Bottom of the lowest band, from local energies, in a hexagonal lattice with space group P3̄m1

A particle in the infinite continuum has H = −∇² + V, where

V = 1.5 C₁ + 0.8 C₂
C₁ = cos z
C₂ = cos(x + z) + cos(y − z) + cos(x − y − z)

The coordinates are the phases bᵢ·r of the cell's reciprocal basis, so ∇² = ∂x² + ∂x∂y + ∂y² + 1.5∂z², with energies in units of ħ²b₁²/2m. Reciprocal vectors G = (h, j, l) have integer entries, and |G|² = h² + hj + j² + 1.5l². Bound the least energy E₀, which is measured from V's mean.

Bounds and percentage ranges are rounded outwards (lower limits down, upper ones up). Percentages come from the printed numbers.

Term by term, V ≥ v = −(1.5×1 + 0.8×3) = −3.9. To improve on E₀ ≥ −3.9, write H = (∇ + ∇S)†·(∇ + ∇S) + ε, with S real and periodic. Here ε = V + ∇²S − |∇S|² is the local energy of exp(−S). The first term is nonnegative and annihilates exp(−S), so min ε ≤ E₀ ≤ max ε (Barta).

Build S from C₁ and C₂. Each symmetrized wave C below has −∇²C = tC, so its coefficient in ∇Cᵢ·∇Cⱼ is that in CᵢCⱼ times (tᵢ + tⱼ − t)/2.

wave | t | size at most
C₁ | 1.5 | 1
C₂ | 2.5 | 3
C₃ = cos x + cos y + cos(x − y) | 1 | 3
C₄ = cos(2x − y) + cos(x − 2y) + cos(x + y) | 3 | 3
C₅ = cos 2z | 6 | 1
C₆ = cos(x + 2z) + cos(y − 2z) + cos(x − y − 2z) | 7 | 3
C₇ = cos(x − 2z) + cos(y + 2z) + cos(x − y + 2z) | 7 | 3
C₈ = cos(2x + 2z) + cos(2y − 2z) + cos(2x − 2y − 2z) | 10 | 3

C₁² = 1/2 + (1/2) C₅, so |∇C₁|² = 3/4 − (3/4) C₅
C₁C₂ = (1/2) C₃ + (1/2) C₆, so ∇C₁·∇C₂ = (3/4) C₃ − (3/4) C₆
C₂² = 3/2 + C₄ + C₇ + (1/2) C₈, so |∇C₂|² = 15/4 + C₄ − C₇ − (5/4) C₈

For S = s₁C₁ + s₂C₂, ε has mean −0.75 s₁² − 3.75 s₂², and its terms include C₁ times 1.5 − 1.5 s₁ and C₂ times 0.8 − 2.5 s₂.

The coefficients 1 and 0.32 would make ∇²S cancel V. Tuned for a term-by-term estimate, S = 0.28 C₂ gives
ε = −0.294 + 1.5 C₁ + 0.1 C₂ − 0.0784 C₄ + 0.0784 C₇ + 0.098 C₈.
The waves add up to at most 2.565 in size, so E₀ ≥ −2.86.

Tuned for the true minimum, S = 0.14 C₁ + 0.25 C₂ gives
ε = −0.249075 + 1.29 C₁ + 0.175 C₂ − 0.0525 C₃ − 0.0625 C₄ + 0.0147 C₅ + 0.0525 C₆ + 0.0625 C₇ + 0.078125 C₈.
At (0, 0, π), ε ≈ −1.82, and subdivision proves −1.89 ≤ ε ≤ 1.9 everywhere.

Since min ε is concave in S, it can be maximized numerically, and then proved by subdivision. The listed waves join S in order of their terms' sizes in the last ε above. The shortfall is measured from the upper end of −1.1299 ≤ E₀ ≤ −1.1298, which Ritz's method and a Schur complement give in 741 fully symmetric functions (the ground state is positive, so it has that symmetry).

waves in S | rounded coefficients of C₁, C₂ | E₀ ≥ | relative shortfall | time
C₁ and C₂ | 0.14, 0.25 | −1.873 | 66% | 64 ms
+ C₄, C₈ | 0.24, 0.29 | −1.551 | 37% | 0.3 s
+ C₃, C₅, C₆, C₇ | 0.57, 0.23 | −1.301 | 15% | 1.2 s
+ 8 more from the previous row's ε | 0.79, 0.23 | −1.189 | 5.2% | 1.1 s
+ 16 more from the previous row's ε | 0.82, 0.24 | −1.151 | 1.9% | 1.6 s

Add one wave to C₁ and C₂ and optimize again. C₃ with a rounded coefficient of −0.23 gives E₀ ≥ −1.473 (removing 54% of the shortfall), C₄ with −0.044 gives −1.670 (27%), C₅ with 0.057 gives −1.757 (16%), C₆ with 0.021 gives −1.693 (24%), C₇ with 0.018 gives −1.713 (22%) and C₈ with 0.015 gives −1.735 (19%).

Second-order perturbation theory gives −1.5²×(1/2)/1.5 − 0.8²×(3/2)/2.5 ≈ −1.134, which is provably too low, by 0.36% to 0.38% of |E₀|.